Temple's bound for H₅⁴⁺ as a piece of the body-centred cubic lattice

Nuclei 1–5, each of charge 1, are fixed at (0,1,0), (1,0,1), (2,1,0), (2,3,0) and (3,2,1), in units of 2.5/√3. An electron in ℝ³, at distances r₁, …, r₅ from them, has H = −½Δ − 1/r₁ − … − 1/r₅ in atomic units. We enclose its ground energy E from a trial function's mean ⟨H⟩ and variance σ².

Bounds are rounded outwards (lower ones down, upper ones up), and gaps come from the printed numbers. Each basis's ⟨H⟩ and Eckart's numerator are rounded up, and ρ and Eckart's denominator down.

The point group Cs makes the sites within {1,4} and {2,5} equivalent. The distances, which the sums use unrounded, are
site | to 1 | to 2 | to 3 | to 4 | to 5 | others' charge/distance, summed | ⟨H⟩ in its 1s orbital
1 | 0 | 2.5 | 2.89 | 4.08 | 4.79 | 1.20 | −1.69
2 | 2.5 | 0 | 2.5 | 4.79 | 4.08 | 1.25 | −1.73
3 | 2.89 | 2.5 | 0 | 2.89 | 2.5 | 1.49 | −1.97

The ground state has no node, so the group leaves it unchanged, and all trial functions below are invariant too. If ρ is at most the next level of that symmetry, then ⟨(H−E)(H−ρ)⟩ ≥ 0, so E ≥ ⟨H⟩ − σ²/(ρ − ⟨H⟩) once ⟨H⟩ < ρ. Birman–Schwinger with N Sturmian shells on each of the 5 sites and a bounded tail certifies these floors under the first three such levels:
N | lowest | second | third | time
2 | −2.81 | −2.71 | −2.69 | 20 ms
4 | −2.16 | −1.78 | −1.74 | 30 ms
6 | −2.11 | −1.65 | −1.59 | 90 ms
8 | −2.10 | −1.63 | −1.57 | 0.3 s
11 | −2.092 | −1.617 | −1.554 | 2.8 s
So take ρ = −1.62.

As a first trial function u, add up
3e^(−0.5rᵢ²) + 2e^(−3rᵢ²) for i = 1,4;
4e^(−0.5rᵢ²) + 2e^(−3rᵢ²) for i = 2,5;
e^(−0.1r₃²) + 10e^(−0.5r₃²) + 6e^(−3r₃²).
With T = −½Δ and V = T − H, normalized u has ⟨T⟩ = 0.510, ⟨V⟩ = 2.552, ‖Tu‖² = 0.927, 2⟨Tu,Vu⟩ = 3.943 and ⟨V²⟩ = 7.511. So ⟨H⟩ is in [−2.042, −2.041] and σ² = ‖Hu‖² − ⟨H⟩² ≈ 0.927 − 3.943 + 7.511 − 4.168, from unrounded integrals, is at most 0.327, which gives E ≥ −2.042 − 0.327/0.421 ≥ −2.82.

Now give each site Gaussians with exponents 0.025×2.5ʲ, j = 0–31 for s, 1–10 for p, 1–6 for d and 2–4 for f, and keep their combinations of that symmetry; the interval integrals take 5.9 s. Temple uses the Ritz vector, and Lehmann's bound is Temple's maximized over the basis, which grows in j or in angular momentum, whichever gives the smaller σ². The split is the percentage of σ² within 0.12 of a site, from 0.12 to 1.2, and beyond 1.2 (uncertified).
basis | size | ⟨H⟩ | σ² ≤ | split | Temple | Lehmann | its gap/(−E)
s, j≤3 | 12 | −2.008 | 0.370 | 36/51/13 | −2.97 | −2.86 | 41%
s, j≤6 | 21 | −2.053 | 0.254 | 73/18/9 | −2.64 | −2.55 | 24%
s, j≤10 | 33 | −2.055 | 0.0874 | 49/23/28 | −2.26 | −2.24 | 8.9%
sp, j≤10 | 113 | −2.0872 | 0.0413 | 93/3/4 | −2.176 | −2.169 | 3.9%
sp, j≤15 | 128 | −2.0872 | 0.00687 | 59/18/23 | −2.102 | −2.102 | 0.71%
sp, j≤20 | 143 | −2.08721 | 0.00329 | 14/37/49 | −2.0943 | −2.0935 | 0.30%
spd, j≤20 | 221 | −2.08814 | 0.000707 | 59/22/19 | −2.0897 | −2.0895 | 0.065%
spd, j≤25 | 236 | −2.088148 | 0.000347 | 17/44/39 | −2.08889 | −2.08871 | 0.027%
spdf, j≤25 | 290 | −2.088184 | 7.53×10⁻⁵ | 60/20/20 | −2.08835 | −2.08832 | 0.0065%
spdf, j≤31 | 308 | −2.0881842 | 3.63×10⁻⁵ | 17/42/41 | −2.088262 | −2.088237 | 0.0025%
In the last row Temple's bound is 3.63×10⁻⁵/0.468 ≈ 7.8×10⁻⁵ under ⟨H⟩, and beats the Sturmian floor −2.092.

Raising the top exponent from 238 to 23283 divides σ² by 6.0 and lifts Temple's bound by 0.074, while the unrounded ⟨H⟩ moves by 6×10⁻⁶. A missing cusp costs variance in proportion to (charge × ψ)² at the site. The best ψ has |ψ| = 0.15 at {1,4}, |ψ| = 0.20 at {2,5} and |ψ| = 0.47 at {3}, which, counting every site, predicts shares of 13%, 23% and 64%; within 0.12 of the sites, the row sp, j≤10 has 13%, 23% and 64% (rounded to total 100%).

Leaving out some of the 308 functions moves the two unrounded bounds as follows:
left out | ⟨H⟩ rises by | Lehmann falls by
j>10 | 6.0×10⁻⁶ | 0.074
exponents up to 0.0625 | 7.2×10⁻⁷ | 4.1×10⁻⁶
p | 0.0030 | 0.016
d | 0.00051 | 0.0027
f | 3.6×10⁻⁵ | 0.00039
those on {1,4} | 0.0080 | 0.0045
those on {2,5} | 0.012 | 0.024
those on {3} | 0.036 | 0.023

The second level's floor from N = 2, −2.71, is under E itself and can't serve as ρ. With ρ = −1.78 from N = 4, Temple's last gap would be 0.00012 in place of 7.8×10⁻⁵. Ignoring symmetry, ρ couldn't exceed the first excited level, about −1.813 (uncertified), which would widen the gap at least 1.7-fold. Lehmann's method with two levels under ρ = −1.56 gives E ≥ −2.088231. Its floor for the second level of this symmetry, with the second Ritz value, puts that level in [−1.61079, −1.61036], which is [0.47739, 0.47788] above E. By Eckart's inequality, at most (⟨H⟩ − E)/(ρ − E) ≤ 4.7×10⁻⁵/0.468 ≤ 0.00011 of the last Ritz vector's squared norm lies outside the true state. Altogether −2.088231 ≤ E ≤ −2.0881842.